Kerr modes with pair hopping on a triangle with a tail

The a are boson annihilation operators, with no limit on the numbers n = a†a. Enclose the lowest eigenvalue E₀ of
  (a) H = −4a₁†a₁ − 4a₂†a₂ − 8a₃†a₃ + a₄†a₄ + 5a₁†²a₁² + 5a₂†²a₂² + 5a₃†²a₃² + 6a₄†²a₄² − (4a₁² + 4a₂² + 2a₃² + 4a₄² + a₂†²a₁² + a₃†²a₁² + a₃†²a₂² + a₄†²a₃² + h.c.)
  (b) H = a₁†a₁ + a₂†a₂ + a₃†a₃ − 4a₄†a₄ + 7a₁†²a₁² + 7a₂†²a₂² + 8a₃†²a₃² + 7a₄†²a₄² − (8a₁² + 8a₂² + 3a₃² + 8a₄² + a₂†²a₁² + a₃†²a₁² + a₃†²a₂² + 2a₄†²a₃² + h.c.)
  (c) H = −2a₁†a₁ − 2a₂†a₂ + a₃†a₃ − 8a₄†a₄ + 4a₁†²a₁² + 4a₂†²a₂² + 6a₃†²a₃² + 6a₄†²a₄² − (6a₁² + 6a₂² + 6a₃² + 3a₄² + a₂†²a₁² + a₃†²a₁² + a₃†²a₂² + a₄†²a₃² + h.c.)
  (d) H = −8a₁†a₁ − 8a₂†a₂ − 2a₃†a₃ − 2a₄†a₄ + 5a₁†²a₁² + 5a₂†²a₂² + 4a₃†²a₃² + 6a₄†²a₄² − (12a₁² + 12a₂² + 8a₃² + 12a₄² + a₂†²a₁² + a₃†²a₁² + a₃†²a₂² + a₄†²a₃² + h.c.)

Bounds are rounded outwards (lower ones down, upper ones up). Percentages come from the rounded numbers as printed.

(a) With |A|² = A†A, put each term that changes the n's into a square:
  |a₁² − a₂²|² = a₁†²a₁² + a₂†²a₂² − (a₂†²a₁² + h.c.)
  |a₁² − a₃²|² = a₁†²a₁² + a₃†²a₃² − (a₃†²a₁² + h.c.)
  (1/12)|4a₂² − 3a₃²|² = (4/3)a₂†²a₂² + (3/4)a₃†²a₃² − (a₃†²a₂² + h.c.)
  (1/2)|a₃² − 2a₄²|² = (1/2)a₃†²a₃² + 2a₄†²a₄² − (a₄†²a₃² + h.c.)
  2|−2 + a₁²|² = 8 + 2a₁†²a₁² − (4a₁² + h.c.)
  (4/21)|−7 + 3a₂²|² = 28/3 + (12/7)a₂†²a₂² − (4a₂² + h.c.)
  (1/5)|−5 + 2a₃²|² = 5 + (4/5)a₃†²a₃² − (2a₃² + h.c.)
  4|−1 + a₄²|² = 4 + 4a₄†²a₄² − (4a₄² + h.c.)
Since a†²a² = n(n − 1), what is left is −79/3 and a function of each whole number n:
  n₁(n₁ − 1) − 4n₁ ≥ −6, at n₁ = 2
  (20/21)n₂(n₂ − 1) − 4n₂ ≥ −44/7, at n₂ = 3
  (39/20)n₃(n₃ − 1) − 8n₃ ≥ −123/10, at n₃ = 3
  n₄ ≥ 0, at n₄ = 0
The squares are nonnegative, so adding all this gives E₀ ≥ −50.9191.

For an upper bound, take coherent states with α = (1.5, 1.5, 1.5, 1), which replace each a and a† by its α. Then ⟨H⟩ = −4·2.25 − 4·2.25 − 8·2.25 + 1 + 5·5.0625 + 5·5.0625 + 5·5.0625 + 6 − 8·2.25 − 8·2.25 − 4·2.25 − 8 − 2·5.0625 − 2·5.0625 − 2·5.0625 − 2·2.25 = −40.9375.

Hence −50.9191 ≤ E₀ ≤ −40.9375, a gap of 24% of the trial energy's depth below the vacuum (at 0).

(b) Take
  |a₁² − a₂²|² = a₁†²a₁² + a₂†²a₂² − (a₂†²a₁² + h.c.)
  |a₁² − a₃²|² = a₁†²a₁² + a₃†²a₃² − (a₃†²a₁² + h.c.)
  |a₂² − a₃²|² = a₂†²a₂² + a₃†²a₃² − (a₃†²a₂² + h.c.)
  (1/3)|3a₃² − 2a₄²|² = 3a₃†²a₃² + (4/3)a₄†²a₄² − (2a₄†²a₃² + h.c.)
  (8/15)|−5 + 3a₁²|² = 40/3 + (24/5)a₁†²a₁² − (8a₁² + h.c.)
  (8/15)|−5 + 3a₂²|² = 40/3 + (24/5)a₂†²a₂² − (8a₂² + h.c.)
  3|−1 + a₃²|² = 3 + 3a₃†²a₃² − (3a₃² + h.c.)
  (2/7)|−7 + 4a₄²|² = 14 + (32/7)a₄†²a₄² − (8a₄² + h.c.)
What is left is −131/3 and
  (1/5)n₁(n₁ − 1) + n₁ ≥ 0, at n₁ = 0
  (1/5)n₂(n₂ − 1) + n₂ ≥ 0, at n₂ = 0
  n₃ ≥ 0, at n₃ = 0
  (23/21)n₄(n₄ − 1) − 4n₄ ≥ −122/21, at n₄ = 2
So E₀ ≥ −1039/21 ≥ −49.4762.

For an upper bound, take coherent states with α = (1.2, 1.2, 1, 1.4). Then ⟨H⟩ = 1.44 + 1.44 + 1 − 4·1.96 + 7·2.0736 + 7·2.0736 + 8 + 7·3.8416 − 16·1.44 − 16·1.44 − 6 − 16·1.96 − 2·2.0736 − 2·1.44 − 2·1.44 − 4·1.96 = −41.2256.

Hence −49.4762 ≤ E₀ ≤ −41.2256, a gap of 20% of the trial energy's depth below the vacuum (at 0).

(c) Take
  |a₁² − a₂²|² = a₁†²a₁² + a₂†²a₂² − (a₂†²a₁² + h.c.)
  (1/12)|3a₁² − 4a₃²|² = (3/4)a₁†²a₁² + (4/3)a₃†²a₃² − (a₃†²a₁² + h.c.)
  (1/12)|3a₂² − 4a₃²|² = (3/4)a₂†²a₂² + (4/3)a₃†²a₃² − (a₃†²a₂² + h.c.)
  (1/12)|3a₃² − 4a₄²|² = (3/4)a₃†²a₃² + (4/3)a₄†²a₄² − (a₄†²a₃² + h.c.)
  2|−3 + a₁²|² = 18 + 2a₁†²a₁² − (6a₁² + h.c.)
  2|−3 + a₂²|² = 18 + 2a₂†²a₂² − (6a₂² + h.c.)
  (2/7)|−7 + 3a₃²|² = 14 + (18/7)a₃†²a₃² − (6a₃² + h.c.)
  (1/2)|−3 + 2a₄²|² = 9/2 + 2a₄†²a₄² − (3a₄² + h.c.)
What is left is −109/2 and
  (1/4)n₁(n₁ − 1) − 2n₁ ≥ −5, at n₁ = 4
  (1/4)n₂(n₂ − 1) − 2n₂ ≥ −5, at n₂ = 4
  (1/84)n₃(n₃ − 1) + n₃ ≥ 0, at n₃ = 0
  (8/3)n₄(n₄ − 1) − 8n₄ ≥ −32/3, at n₄ = 2
So E₀ ≥ −451/6 ≥ −75.1667.

For an upper bound, take coherent states with α = (1.8, 1.8, 1.4, 1.2). Then ⟨H⟩ = −2·3.24 − 2·3.24 + 1.96 − 8·1.44 + 4·10.4976 + 4·10.4976 + 6·3.8416 + 6·2.0736 − 12·3.24 − 12·3.24 − 12·1.96 − 6·1.44 − 2·10.4976 − 2·6.3504 − 2·6.3504 − 2·2.8224 = −65.0096.

Hence −75.1667 ≤ E₀ ≤ −65.0096, a gap of 16% of the trial energy's depth below the vacuum (at 0).

(d) Take
  |a₁² − a₂²|² = a₁†²a₁² + a₂†²a₂² − (a₂†²a₁² + h.c.)
  (1/20)|5a₁² − 4a₃²|² = (5/4)a₁†²a₁² + (4/5)a₃†²a₃² − (a₃†²a₁² + h.c.)
  |a₂² − a₃²|² = a₂†²a₂² + a₃†²a₃² − (a₃†²a₂² + h.c.)
  (1/15)|3a₃² − 5a₄²|² = (3/5)a₃†²a₃² + (5/3)a₄†²a₄² − (a₄†²a₃² + h.c.)
  2|−6 + a₁²|² = 72 + 2a₁†²a₁² − (12a₁² + h.c.)
  (6/11)|−11 + 2a₂²|² = 66 + (24/11)a₂†²a₂² − (12a₂² + h.c.)
  (4/11)|−11 + 2a₃²|² = 44 + (16/11)a₃†²a₃² − (8a₃² + h.c.)
  4|−3 + a₄²|² = 36 + 4a₄†²a₄² − (12a₄² + h.c.)
What is left is −218 and
  (3/4)n₁(n₁ − 1) − 8n₁ ≥ −51/2, at n₁ = 6
  (9/11)n₂(n₂ − 1) − 8n₂ ≥ −260/11, at n₂ = 5
  (8/55)n₃(n₃ − 1) − 2n₃ ≥ −434/55, at n₃ = 7
  (1/3)n₄(n₄ − 1) − 2n₄ ≥ −4, at n₄ = 3
So E₀ ≥ −279.0273.

For an upper bound, take coherent states with α = (2.4, 2.4, 2.4, 1.8). Then ⟨H⟩ = −8·5.76 − 8·5.76 − 2·5.76 − 2·3.24 + 5·33.1776 + 5·33.1776 + 4·33.1776 + 6·10.4976 − 24·5.76 − 24·5.76 − 16·5.76 − 24·3.24 − 2·33.1776 − 2·33.1776 − 2·33.1776 − 2·18.6624 = −265.4784.

Hence −279.0273 ≤ E₀ ≤ −265.4784, a gap of 5.1% of the trial energy's depth below the vacuum (at 0).